Ground-state bootstrap of a Fermi–Pasta–Ulam–Tsingou chain with fixed ends

On the whole of ℝ⁴, with ħ = 1, H = ½(p_x² + p_y² + p_z² + p_w²) + V and
  V = −0.5[x² + (y − x)² + (z − y)² + (w − z)² + w²] + 0.25[x³ + (y − x)³ + (z − y)³ + (w − z)³ − w³] + 0.5[x⁴ + (y − x)⁴ + (z − y)⁴ + (w − z)⁴ + w⁴].
Bound the ground energy E₀ on both sides.

Bounds, including derived ones, are rounded outwards (lower ones down, upper ones up). Widths, growth factors and percentages come from the printed numbers, and keep two significant digits.

Expanded, V = x⁴ − 2x³y + 3x²y² − 2xy³ + y⁴ − 2y³z + 3y²z² − 2yz³ + z⁴ − 2z³w + 3z²w² − 2zw³ + w⁴ + 0.75x²y − 0.75xy² + 0.75y²z − 0.75yz² + 0.75z²w − 0.75zw² − x² + xy − y² + yz − z² + zw − w². The ground state is invariant under (x, y, z, w) → (−w, −z, −y, −x). The partial derivatives of V are
  V_x = 4x³ − 6x²y + 6xy² − 2y³ + 1.5xy − 0.75y² − 2x + y
  V_y = −2x³ + 6x²y − 6xy² + 4y³ − 6y²z + 6yz² − 2z³ + 0.75x² − 1.5xy + 1.5yz − 0.75z² + x − 2y + z
  V_z = −2y³ + 6y²z − 6yz² + 4z³ − 6z²w + 6zw² − 2w³ + 0.75y² − 1.5yz + 1.5zw − 0.75w² + y − 2z + w
  V_w = −2z³ + 6z²w − 6zw² + 4w³ + 0.75z² − 1.5zw + z − 2w
Stationarity, ⟨[H, O]⟩ = 0, gives
  O = xp_x: ⟨p_x²⟩ = 4⟨x⁴⟩ − 6⟨x³y⟩ + 6⟨x²y²⟩ − 2⟨xy³⟩ + 1.5⟨x²y⟩ − 0.75⟨xy²⟩ − 2⟨x²⟩ + ⟨xy⟩
  O = yp_y: ⟨p_y²⟩ = −2⟨x³y⟩ + 6⟨x²y²⟩ − 6⟨xy³⟩ + 4⟨y⁴⟩ − 6⟨y³z⟩ + 6⟨y²z²⟩ − 2⟨yz³⟩ + 0.75⟨x²y⟩ − 1.5⟨xy²⟩ + 1.5⟨y²z⟩ − 0.75⟨yz²⟩ + ⟨xy⟩ − 2⟨y²⟩ + ⟨yz⟩
  O = p_x: 4⟨x³⟩ − 6⟨x²y⟩ + 6⟨xy²⟩ − 2⟨y³⟩ + 1.5⟨xy⟩ − 0.75⟨y²⟩ − 2⟨x⟩ + ⟨y⟩ = 0
  O = p_y: −2⟨x³⟩ + 6⟨x²y⟩ − 6⟨xy²⟩ + 4⟨y³⟩ − 6⟨y²z⟩ + 6⟨yz²⟩ − 2⟨z³⟩ + 0.75⟨x²⟩ − 1.5⟨xy⟩ + 1.5⟨yz⟩ − 0.75⟨z²⟩ + ⟨x⟩ − 2⟨y⟩ + ⟨z⟩ = 0
  O = xp_y − yp_x: −2⟨x⁴⟩ + 2⟨x³y⟩ − 2⟨xy³⟩ − 6⟨xy²z⟩ + 6⟨xyz²⟩ − 2⟨xz³⟩ + 2⟨y⁴⟩ + 0.75⟨x³⟩ − 1.5⟨x²y⟩ − 1.5⟨xy²⟩ + 1.5⟨xyz⟩ − 0.75⟨xz²⟩ + 0.75⟨y³⟩ + ⟨x²⟩ + ⟨xz⟩ − ⟨y²⟩ = 0
  O = xp_z − zp_x: −4⟨x³z⟩ + 6⟨x²yz⟩ − 2⟨xy³⟩ − 6⟨xyz²⟩ + 4⟨xz³⟩ − 6⟨xz²w⟩ + 6⟨xzw²⟩ − 2⟨xw³⟩ + 2⟨y³z⟩ + 0.75⟨xy²⟩ − 3⟨xyz⟩ + 1.5⟨xzw⟩ − 0.75⟨xw²⟩ + 0.75⟨y²z⟩ + ⟨xy⟩ + ⟨xw⟩ − ⟨yz⟩ = 0
So E₀ = ⟨ε⟩, with ε = 3x⁴ − 6x³y + 9x²y² − 6xy³ + 3y⁴ − 6y³z + 9y²z² − 6yz³ + 3z⁴ − 6z³w + 9z²w² − 6zw³ + 3w⁴ + 1.875x²y − 1.875xy² + 1.875y²z − 1.875yz² + 1.875z²w − 1.875zw² − 2x² + 2xy − 2y² + 2yz − 2z² + 2zw − 2w².

Every state has ⟨O†O⟩ ≥ 0, and the ground state also has ⟨O†[H, O]⟩ ≥ 0, as O cannot lower its energy. For O = ∂_x + W, with a polynomial W, these are ⟨P⟩ ≥ 0 and ⟨N⟩ ≥ 0, where
  P = xV_x + W² − W_x, N = ½V_xx − 2WV_x + 0.5|∇W|², and likewise in the other variables.

From above:
  O = ∂_x + 3.2x − 0.1y − 0.1z: N₁ = −25.6x⁴ + 39.2x³y + 0.8x³z − 39.6x²y² − 1.2x²yz + 14xy³ + 1.2xy²z − 0.4y⁴ − 0.4y³z − 9.6x²y + 5.1xy² + 0.3xyz − 0.15y³ − 0.15y²z + 18.8x² − 12.8xy − 0.4xz + 3.2y² + 0.2yz + 0.75y + 4.13
  O = ∂_y − 0.1x + 3.5y − 0.1w: N₂ = −0.4x⁴ + 15.2x³y − 0.4x³w − 43.2x²y² + 1.2x²yw + 42.8xy³ − 1.2xy²z − 1.2xy²w + 1.2xyz² − 0.4xz³ − 28y⁴ + 42y³z + 0.8y³w − 42y²z² − 1.2y²zw + 14yz³ + 1.2yz²w − 0.4z³w + 0.15x³ − 5.55x²y + 0.15x²w + 10.5xy² + 0.3xyz − 0.3xyw − 0.15xz² − 10.5y²z + 5.25yz² + 0.3yzw − 0.15z²w + 3.2x² − 13.4xy + 0.2xz + 0.2xw + 20y² − 13yz − 0.4yw + 3z² + 0.2zw − 0.75x + 0.75z + 5.135
  O = ∂_z − 0.1x + 3.5z − 0.1w: N₃ = −0.4xy³ + 1.2xy²z − 1.2xyz² + 0.8xz³ − 1.2xz²w + 1.2xzw² − 0.4xw³ + 14y³z − 0.4y³w − 42y²z² + 1.2y²zw + 42yz³ − 1.2yz²w − 28z⁴ + 42.8z³w − 43.2z²w² + 15.2zw³ − 0.4w⁴ + 0.15xy² − 0.3xyz + 0.3xzw − 0.15xw² − 5.25y²z + 0.15y²w + 10.5yz² − 0.3yzw − 10.5z²w + 5.55zw² − 0.15w³ + 0.2xy − 0.4xz + 0.2xw + 3y² − 13yz + 0.2yw + 20z² − 13.4zw + 3.2w² − 0.75y + 0.75w + 5.135
  O = ∂_w − 0.1y − 0.1z + 3.2w: N₄ = −0.4yz³ + 1.2yz²w − 1.2yzw² + 0.8yw³ − 0.4z⁴ + 14z³w − 39.6z²w² + 39.2zw³ − 25.6w⁴ + 0.15yz² − 0.3yzw + 0.15z³ − 5.1z²w + 9.6zw² + 0.2yz − 0.4yw + 3.2z² − 12.8zw + 18.8w² − 0.75z + 4.13
  −ε − 0.14N₁ − 0.13N₂ − 0.13N₃ − 0.14N₄ − 0.02V_x + 0.02V_w = 0.636x⁴ − 1.464x³y − 0.112x³z + 0.052x³w + 2.16x²y² + 0.168x²yz − 0.156x²yw − 1.472xy³ − 0.168xy²z + 0.156xy²w − 0.052xz³ + 0.156xz²w − 0.156xzw² + 0.052xw³ + 0.696y⁴ − 1.224y³z − 0.052y³w + 1.92y²z² − 1.224yz³ − 0.168yz²w + 0.168yzw² − 0.112yw³ + 0.696z⁴ − 1.472z³w + 2.16z²w² − 1.464zw³ + 0.636w⁴ − 0.0995x³ + 0.3105x²y − 0.0195x²w − 0.3435xy² − 0.042xyz + 0.039xyw + 0.0195xz² − 0.039xzw + 0.0195xw² + 0.061y³ + 0.1935y²z − 0.0195y²w − 0.1935yz² + 0.042yzw − 0.061z³ + 0.3435z²w − 0.3105zw² + 0.0995w³ − 1.048x² + 1.478xy + 0.082xz − 0.052xw − 1.423y² + 1.324yz + 0.082yw − 1.423z² + 1.478zw − 1.048w² + 0.1375x − 0.0275y + 0.0275z − 0.1375w − 2.4915
This is −3.94 plus a sum of squares, whose exact Gram matrix has size 15.
Hence E₀ ≤ 3.94.

Give weight 1 to x, y, z and w and weight 2 to each momentum. Both conditions, for all O up to a total weight, and stationarity, for products of two such O, form a semidefinite program in the moments. Its least and greatest ⟨H⟩ bound E₀, and its duals are checked exactly. The width between the bounds is relative to the zero-point energy, E₀ − min V ≈ 2.57.

constraints | free moments | lower | upper | width | seconds
⟨V⟩ with position moments only | 37 | −0.7056 | none | — | 0.04
weight 2, without ⟨O†[H, O]⟩ ≥ 0 | 33 | 0.51 | none | — | 0.08
weight 2 (19 operators) | 53 | 0.51 | 3.35 | 1.1 | 0.2
weight 3 (55 operators) | 205 | 1.841 | 2.10 | 0.10 | 7

Trial states give E₀ ≤ 2.22 (Hartree product) and E₀ ≤ 1.865 (20 oscillator states a variable). The bootstrap's upper bound passes the first at weight 3.

With constraints left out at weight 3, each bound's distance from the opposite end of the best interval, [1.841, 1.865], grows by the factor in brackets:

restriction | lower | upper
momenta appear in no product | 1.820 (×1.9) | 3.12 (×4.9)
no O above weight 2 mixes variables | 1.27 (×25) | 2.81 (×3.7)
⟨O†O⟩ only without momenta | −0.81 (×110) | 3.12 (×4.9)
⟨O†[H, O]⟩ ≥ 0 only to weight 2, stationarity kept | 0.51 (×56) | 3.35 (×5.8)
no O of weight 3 acts on y or z | 0.97 (×37) | 3.09 (×4.8)

The same constraints bound other means. The further columns are uncertified.

mean of | certified at weight 3 | a loose optimum at weight 2, without ⟨O†[H, O]⟩ ≥ 0 | Hartree product state
x | [−0.03, 0.10] | 0.021 | 0.088
y | [−0.024, 0.047] | 0.0060 | 0.022
x² | [0.360, 0.440] | 0.65 | 0.31
y² | [0.38, 0.51] | 0.77 | 0.25
xy | [0.122, 0.208] | 0.31 | 0.0020
yw | [0.047, 0.141] | 0.19 | −0.0020
x⁴ | [0.384, 0.480] | 0.43 | 0.26
p_x² | [0.78, 0.90] | 0.47 | 0.85

The covariance of x and y is in [0.117, 0.211], so they are correlated. The variance of x is at least 0.35, so the dipole sum rule makes its polarizability at least 4 × 0.35² ≥ 0.490. A Gaussian with variances 0.29, 0.25, 0.25 and 0.29, centred at (0.08, 0.02, −0.02, −0.08), gives E₀ ≤ 2.270, above the best upper bound by 16% of the zero-point energy.